Quantum Max Cut on a graph with 7 vertices and 12 edges

On 7 qubits, hᵢⱼ = (1 − SWAPᵢⱼ)/2 projects on a singlet. Bound the top eigenvalue λ of Σ hᵢⱼ over the 12 edges 1–2, 1–4, 2–3, 2–5, 2–6, 3–4, 3–7, 4–5, 4–7, 5–6, 5–7, 6–7.

Bounds are rounded outwards (lower ones down, upper ones up). Percentages come from the printed bounds, and the share of λ that the matching achieves is rounded down.

Any state's score bounds λ from below. A maximum cut, {1,3,5,6} | {2,4,7}, misses 4–7, 5–6, and scores 10/2 as a product state. Singlets on the matching 2–6, 3–7, 4–5 leave 1/4 on the other edges, and score 3 + 9/4 = 5.25.

From above, a star of d edges has Σh ≤ (d+1)/2, so the positive parts of 2⟨h⟩ − 1 form a fractional matching. Its dual, yᵢ + yⱼ ≥ 1 with y = 1/2 on every vertex, gives λ ≤ (12 + 3.5)/2 = 7.75.

Squares of Hermitian operators are nonnegative, and expand by h² = h and {hᵢⱼ, hᵢₖ} = (hᵢⱼ + hᵢₖ − hⱼₖ)/2.
  (7 − 3(h₁₂ + h₂₃ + h₂₅ + h₂₆))² = 49 − 19.5(h₁₂ + h₂₃ + h₂₅ + h₂₆) − 4.5(h₁₃ + h₁₅ + h₁₆ + h₃₅ + h₃₆ + h₅₆), weight 9
  (7 − 4(h₁₄ + h₄₅) − (h₃₄ + h₄₇))² = 49 − 28(h₁₄ + h₄₅) − 8.5(h₃₄ + h₄₇) − 2(h₁₃ + h₁₇ + h₃₅ + h₅₇) − 8h₁₅ − 0.5h₃₇, weight 2
  (10 − 6(h₁₄ + h₄₅) − 2h₃₄ − h₄₇)² = 100 − 57(h₁₄ + h₄₅) − 23h₃₄ − 12h₄₇ − 6(h₁₃ + h₃₅) − 18h₁₅ − 3(h₁₇ + h₅₇) − h₃₇, weight 2
  (8 − 5h₃₇ − 2h₄₇ − 3h₅₇ − 4h₆₇)² = 64 − 32.5h₃₇ − 16h₄₇ − 22.5h₅₇ − 28h₆₇ − 5h₃₄ − 7.5h₃₅ − 10h₃₆ − 3h₄₅ − 4h₄₆ − 6h₅₆, weight 2
  (3 − 2(h₃₄ + h₃₇ + h₄₇))² = 9 − 6(h₃₄ + h₃₇ + h₄₇), weight 17
  (3 − 2(h₅₆ + h₅₇ + h₆₇))² = 9 − 6(h₅₆ + h₅₇ + h₆₇), weight 20
The weighted sum is ≥ 0, with constant 9×49 + 2×49 + 2×100 + 2×64 + 17×9 + 20×9 = 1200. Dropping non-edges, each coefficient of −h should reach 175:
  1–2: 9×19.5 = 175.5
  1–4: 2×28 + 2×57 = 170, short by 5
  2–3: 9×19.5 = 175.5
  2–5: 9×19.5 = 175.5
  2–6: 9×19.5 = 175.5
  3–4: 2×8.5 + 2×23 + 2×5 + 17×6 = 175
  3–7: 2×0.5 + 2×1 + 2×32.5 + 17×6 = 170, short by 5
  4–5: 2×28 + 2×57 + 2×3 = 176
  4–7: 2×8.5 + 2×12 + 2×16 + 17×6 = 175
  5–6: 9×4.5 + 2×6 + 20×6 = 172.5, short by 2.5
  5–7: 2×2 + 2×3 + 2×22.5 + 20×6 = 175
  6–7: 2×28 + 20×6 = 176
Since h ≤ 1, λ ≤ (1200 + 12.5)/175 < 6.9286.

Diagonalization certifies 6.52312 ≤ λ ≤ 6.52313. Measured from the lower end, the stars are 19% off and these squares 6.2%. At level k of a hierarchy, a semidefinite program finds the best sum of squares of degree-k polynomials in Paulis or swaps:
  Pauli level 1 (21 moments): λ ≤ 9.0086, 38% off
  swap level 1 (126 moments): λ ≤ 6.5410, 0.27% off
  Pauli level 2 (126 moments): λ ≤ 6.5277, 0.070% off
  swap level 2 (231 moments, 1 s): λ ≤ 6.52313, <0.001% off

Uncertified ⟨h⟩ at swap level 1 (in brackets, the top eigenstate): 0.62 (0.62) on 1–2, 0.70 (0.70) on 1–4, 0.64 (0.63) on 2–3, 0.61 (0.62) on 2–5, 0.53 (0.56) on 2–6, 0.57 (0.58) on 3–4, 0.63 (0.60) on 3–7, 0.69 (0.69) on 4–5, 0.16 (0.14) on 4–7, 0.14 (0.09) on 5–6, 0.49 (0.51) on 5–7, 0.77 (0.80) on 6–7. The relaxation puts 7.532 on the 21 pairs within {1…7}, where a total spin ≥ 1/2 allows (7 − 1)(7 + 3)/8 = 7.5. That constraint alone gives 6.5380, closing 17% of the gap.

Total spin 7/2 scores 0. For each lower total spin S, the top eigenvalue, and its bound from swap level 1 with ⟨hS²⟩ = S(S+1)⟨h⟩ imposed:
  S = 5/2, irrep [6,1], dimension 7 − 1 = 6: x/2 ≈ 3.094, where x⁴ − 16x³ + 91x² − 216x + 177 = 0; bound 3.095
  S = 3/2, irrep [5,2], dimension 21 − 7 = 14: 5.222; bound 5.261
  S = 1/2, irrep [4,3], dimension 35 − 21 = 14: 6.523; bound 6.535
Only S = 1/2 has a bound reaching λ.

By the printed squares alone, the matching achieves 5.25/6.9286 ≥ 75.7% of λ.